The second gap of the optical superlattice 0.8 cos 4x − 1.5 cos 6x

An atom on the infinite line has H = −d²/dx² + V with V = 0.8 cos 4x − 1.5 cos 6x, of period π, in recoil units. Bound the gap between bands 2 and 3.

Bounds are rounded outwards (lower ones down, upper ones up). Percentages, and bounds on the gap for this V, come from the printed numbers.

V is even, so by Floquet theory gap n lies between the levels aₙ and bₙ that grow out of cos nx and sin nx. Here they are a₂ and b₂, of period π. Subdividing the period proves V ≥ v = −1.97, against −2.3 from the amplitudes alone.

a₂ is the second level among 1, cos 2x, cos 4x, …, where
V × 1 = 0.8 cos 4x − 1.5 cos 6x
V cos 2x = 0.4 cos 2x − 0.75 cos 4x + 0.4 cos 6x − 0.75 cos 8x
V cos 4x = 0.4 − 0.75 cos 2x + 0.4 cos 8x − 0.75 cos 10x
Twice the mean of f(H − E)g, for f and g up to cos 4x, is the matrix

  [−2E, 0, 0.8]
  [0, 4.4 − E, −0.75]
  [0.8, −0.75, 16 − E]

At E = 4.353 its pivots in Gaussian elimination (exact in sign) are −8.71, 0.0470 and −0.248. As two are negative, min–max gives a₂ < 4.353. On the omitted waves H − E ≥ q² + v − E, where q ≥ 6 is the wave number. So the Schur complement is at least the matrix minus Σ uuᵀ/(q² + v − E), with u each wave's column of couplings. For the lower bound take E = 4.337:

omitted | u | denominator
cos 6x | (−1.5, 0.4, 0) | 36 − 1.97 − 4.337 = 29.693
cos 8x | (0, −0.75, 0.4) | 64 − 1.97 − 4.337 = 57.693
cos 10x | (0, 0, −0.75) | 100 − 1.97 − 4.337 = 93.693

The entries that change are
(1, 1): −8.674 − 2.25/29.693 ≈ −8.749775
(1, 2): 0 + 0.6/29.693 ≈ 0.020207
(2, 2): 0.063 − 0.16/29.693 − 0.5625/57.693 ≈ 0.047862
(2, 3): −0.75 + 0.3/57.693 ≈ −0.744800
(3, 3): 11.663 − 0.16/57.693 − 0.5625/93.693 ≈ 11.654223

The pivots become −8.75, 0.0479 and 0.206. As only one is negative, a₂ ≥ 4.337.

b₂ is the lowest level among sin 2x, sin 4x, sin 6x, …, where
V sin 2x = −0.4 sin 2x + 0.75 sin 4x + 0.4 sin 6x − 0.75 sin 8x
V sin 4x = 0.75 sin 2x + 0.4 sin 8x − 0.75 sin 10x
V sin 6x = 0.4 sin 2x + 0.4 sin 10x − 0.75 sin 12x
Up to sin 6x the matrix is

  [3.6 − E, 0.75, 0.4]
  [0.75, 16 − E, 0]
  [0.4, 0, 36 − E]

At E = 3.55 its pivots are 0.0500, 1.20 and −0.750. As one is negative, b₂ < 3.55. For the lower bound take E = 3.539:

omitted | u | denominator
sin 8x | (−0.75, 0.4, 0) | 64 − 1.97 − 3.539 = 58.491
sin 10x | (0, −0.75, 0.4) | 100 − 1.97 − 3.539 = 94.491
sin 12x | (0, 0, −0.75) | 144 − 1.97 − 3.539 = 138.491

The entries that change are
(1, 1): 0.061 − 0.5625/58.491 ≈ 0.051383
(1, 2): 0.75 + 0.3/58.491 ≈ 0.755129
(2, 2): 12.461 − 0.16/58.491 − 0.5625/94.491 ≈ 12.452312
(2, 3): 0 + 0.3/94.491 ≈ 0.003175
(3, 3): 32.461 − 0.16/94.491 − 0.5625/138.491 ≈ 32.455245

The pivots become 0.0514, 1.35 and 3.86. As none is negative, b₂ ≥ 3.539.

So 0.787 ≤ a₂ − b₂ ≤ 0.814. With other numbers of waves in each sector:

waves | b₂ | a₂ | uncertainty/gap | time
2 | [3.539, 3.555] | [4.327, 4.401] | 11% | 3 ms
3 | [3.539, 3.550] | [4.337, 4.353] | 3.4% | 2 ms
4 | [3.539994, 3.540014] | [4.3381, 4.3473] | 1.2% | 2 ms
5 | [3.5399946, 3.5399967] | [4.338443, 4.338475] | 0.0043% | 2 ms
6 | [3.53999469, 3.53999520] | [4.3384437, 4.3384457] | 0.00031% | 2 ms

The gap therefore lies in [0.79844850, 0.79845101].

Perturbatively, a₂ − b₂ is about twice the amplitude for scattering from wave number −2 to 2. Keeping only forward steps:
−2 → 2: 0.4
Twice that is about 0.800, which is 1.00 times the true value.

Changing one amplitude:

amplitude of cos 6x | a₂ − b₂
1.5 | [0.798, 0.799]
0 | [0.799, 0.800]
−0.75 | [0.799, 0.800]
−1.5 | [0.798, 0.799]
−3 | [0.794, 0.795]
−4.5 | [0.788, 0.789]